The lowest band of a two-dimensional electron in a reversing magnetic field

H = −∂²/∂x² + (−i∂/∂y − A(x))² + V(x) acts in the continuum plane. The field B = A′ is −2 for x < 0, 0 for 0 < x < 1 and 1 for x > 1, and A(0) = 0. V is 0.5 for 0 < x < 1, and otherwise 0. Enclose E, the bottom of the spectrum.

Bounds are rounded outwards (lower ones down, upper ones up), and the least values of G and the parabolas' minima are rounded down. Gaps come from the printed numbers.

Here A = −2x, 0 and x − 1 in turn. For ψ = e^(iky)f(x), the potential for f is (A − k)² + V, with lowest level E(k). The commutator of the two velocities gives H ≥ −B + V ≥ −1. Dropping the field altogether gives 0.

From above, take f = 21 + 8x − 4x² on −1.5 < x < 3.5, and 0 elsewhere.
x | ∫f² | ∫f′² | ∫Af² | ∫A²f²
−1.5 to 0 | 1359/5 | 312 | 4563/20 | 10287/35
0 to 1 | 8423/15 | 64/3 | 0 | 0
1 to 3.5 | 2500/3 | 1000/3 | 15625/24 | 15625/21
The best k is ⟨A⟩ ≈ 0.5275, with energy 0.4000 + 0.6228 − 0.2783 + 0.1685 (the last from V), so E ≤ 0.913.

At k = 0.5, for any continuous F, expanding ∫(f′ + Ff)² ≥ 0 bounds E(k) by the least of G = F′ − F² + (A − 0.5)² + V.
x | F | G | least
below −0.5 | −0.14 + 1.6x | 1.8304 + 2.448x + 1.44x² | 0.790
−0.5 to −0.25 | −0.24 + 1.4x | 1.5924 + 2.672x + 2.04x² | 0.766
−0.25 to 0 | −0.31 + 1.12x | 1.2739 + 2.6944x + 2.7456x² | 0.771
0 to 0.25 | −0.31 + 0.12x | 0.7739 + 0.0744x − 0.0144x² | 0.773
0.25 to 0.5 | −0.3 + 0.08x | 0.74 + 0.048x − 0.0064x² | 0.751
0.5 to 0.75 | −0.3 + 0.08x | 0.74 + 0.048x − 0.0064x² | 0.762
0.75 to 1 | −0.3 + 0.08x | 0.74 + 0.048x − 0.0064x² | 0.772
1 to 1.25 | −0.94 + 0.72x | 2.0864 − 1.6464x + 0.4816x² | 0.780
1.25 to 1.5 | −1.04 + 0.8x | 1.9684 − 1.336x + 0.36x² | 0.774
1.5 to 1.75 | −1.1 + 0.84x | 1.88 − 1.152x + 0.2944x² | 0.765
1.75 to 2 | −1.1 + 0.84x | 1.88 − 1.152x + 0.2944x² | 0.753
2 to 2.25 | −1.1 + 0.84x | 1.88 − 1.152x + 0.2944x² | 0.753
2.25 to 2.5 | −1.1 + 0.84x | 1.88 − 1.152x + 0.2944x² | 0.778
above 2.5 | −1.5 + x | 1 | 1.000
So E(0.5) ≥ 0.751, against an uncertified estimate of 0.818.

Outside −4 ≤ k ≤ 4, |A − k| ≥ 4 for 0 ≤ x ≤ 1. Any zero of A − k then has 2.5 magnetic lengths of uniform field on each side. Cut out with Neumann ends, that oscillator starts above 0.98|B|, and the potential is higher everywhere else, so E(k) ≥ 0.98. In between, E(k) − k² is a minimum of functions linear in k, so it's concave and lies above its chords. Fine step potentials bound E(k) at each node:
k | E(k) ≥ | parabola below E back to the last node (rounded) | its minimum
−4 | 18.292 | – | –
0 | 0.980 | k² − 0.3280k + 0.9800 | 0.980 at 0
0.4 | 0.824 | k² − 0.7900k + 0.9800 | 0.823 at 0.40
0.5 | 0.817 | k² − 0.9700k + 1.0520 | 0.816 at 0.49
0.7 | 0.832 | k² − 1.1250k + 1.1295 | 0.813 at 0.56
1 | 0.897 | k² − 1.4833k + 1.3803 | 0.830 at 0.74
1.7 | 0.992 | k² − 2.5643k + 2.4613 | 0.817 at 1.28
2.5 | 0.999 | k² − 4.1913k + 5.2271 | 0.835 at 2.10
3.2 | 0.999 | k² − 5.7000k + 8.9990 | 0.876 at 2.85
4 | 0.999 | k² − 7.2000k + 13.7990 | 0.839 at 3.60
The weakest stretch, 0.5 to 0.7, gives E ≥ 0.813.

Finite elements at k = 0.515 give E ≤ 0.81770. Adding nodes where the bound is weakest, with each E(k) bounded to five places:
nodes | weakest k | lower | gap/max abs(B) | seconds
2 | 1.08 | −7.6 | 4.2 | 0.8
4 | 0.24 | 0.31 | 0.25 | 1
7 | 0.54 | 0.68 | 0.069 | 2
11 | 0.52 | 0.81724 | 2.3e-4 | 4
14 | 0.53 | 0.81759 | 5.5e-5 | 4
With 14 nodes, the parabolas stay above the unrounded upper bound outside [0.5, 0.56], so any minimizing k lies there.

At k = 0.515, ⟨x⟩ ≈ 1.09, ⟨(A − k)²⟩ ≈ 0.320 and E″ ≈ 1.0, and the regions hold 0.1299, 0.3133 and 0.5568 of the state (uncertified). The band dips at least 0.182 below the bulk Landau level 1.